Extinction rate of a population with double branching and erosion

Each site of an infinite chain is empty (0) or holds a particle (1). Strings of adjacent sites change as follows:
1 → 0 at rate 1
010 → 111 at rate 1.5
10 → 00 and 01 → 00 at rate 0.75 each
Bound the gap α above the empty state: the supremum of the rates at which the mean particle number decays exponentially from every finite start.

Bounds are rounded outwards (lower ones down, upper ones up). The percentage width comes from the printed bounds.

Let [w] count the occurrences of a pattern w, with * for any site, and let a prime denote the expected rate of change. Empty sites can be eliminated, as in [10] = [1] − [11]. Then
[1]′ = 0.5[1] − 4.5[11] + 3[111]
[11]′ = 3[1] − 9.5[11] + 3[1*1] + 1.5[111] − 1.5[1*11] − 1.5[11*1] + 3[1111]
[111]′ = 1.5[1] − 3[11] + 3[1*1] − 6[111] + 1.5[1111] − 3[11*11] + 3[11111]

Lower bounds. These equations need not close. It is enough to find a combination F, at least a multiple of the particle number, with F′ ≤ −γF in every finite configuration; then α ≥ γ.
- F = [1] has F′ = 0.5[1] − 4.5[11] + 3[111]. On the configurations 1, 11, 101, 111, 1001, 1011, 1101, 1111, −F′/F is −0.50, 1.75, −0.50, 1.50, −0.50, 1.00, 1.00, 1.38. In general −F′ + 0.5F = 1.5[11] + 3[011] ≥ 0, which does not show decay.
- F = 3[1] − [11] = 2[1] + [01] has F′ = −1.5[1] − 4[11] − 3[1*1] + 7.5[111] + 1.5[1*11] + 1.5[11*1] − 3[1111]. On the configurations 1, 11, 101, 111, 1001, 1011, 1101, 1111, −F′/F is 0.50, 1.40, 1.00, 1.14, 0.50, 1.25, 1.25, 1.00. In general −F′ − 0.5F = 3[011] + 1.5[101] + 1.5[0011] + 1.5[0101] ≥ 0, so α ≥ 0.5.
- F = 30[1] − 19[11] + 9[111] = 20[1] + [01] + 9[010] has F′ = −28.5[1] + 18.5[11] − 30[1*1] + 7.5[111] + 28.5[1*11] + 28.5[11*1] − 43.5[1111] − 27[11*11] + 27[11111]. On the configurations 1, 11, 101, 111, 1001, 1011, 1101, 1111, −F′/F is 0.95, 0.94, 1.45, 1.16, 0.95, 0.96, 0.96, 1.11. In general −F′ − 0.93F = 0.185[1] + 0.415[010] + 0.215[111] + 1.5[0101] + 13.5[0111] + 1.5[1010] + 27[01010] ≥ 0, so α ≥ 0.93.

Upper bounds. Ending the process once its particles span more than 3 sites only speeds the decay. The shapes 1, 11, 101, 111 then have the generator G = [[−4,0,0,1.5], [3.5,−3.5,0,0], [5,0,−8,0], [0,3.5,1,−4.5]]. The vector f = (15, 23, 11, 28) has −Gf = (18, 28, 13, 34.5) ≤ 1.24f, so α ≤ 1.24. Widths 2, 4, 6, 9, 12 with f optimized give 3.50, 1.076, 1.0446, 1.04160, 1.04152 (the last in 4 s).

An F with F′ ≥ −γF likewise gives α ≤ γ. Linear programs over the patterns up to each length, verified in integers, give:
length | α ≥ | α ≤ | seconds
1 | fails (≈ −0.50) | 1.75 | 0.2
2 | 0.500 | 1.42 | 0.2
3 | 0.945 | 1.16 | 0.3
4 | 1.013 | 1.078 | 0.3
5 | 1.0379 | 1.0487 | 0.4
6 | 1.04138 | 1.0432 | 0.7
8 | 1.04151 | 1.04164 | 15

So 1.04151 ≤ α ≤ 1.04152, a width of under 0.001% of the upper bound. Of the lengths tried, 2 is the first to prove exponential extinction.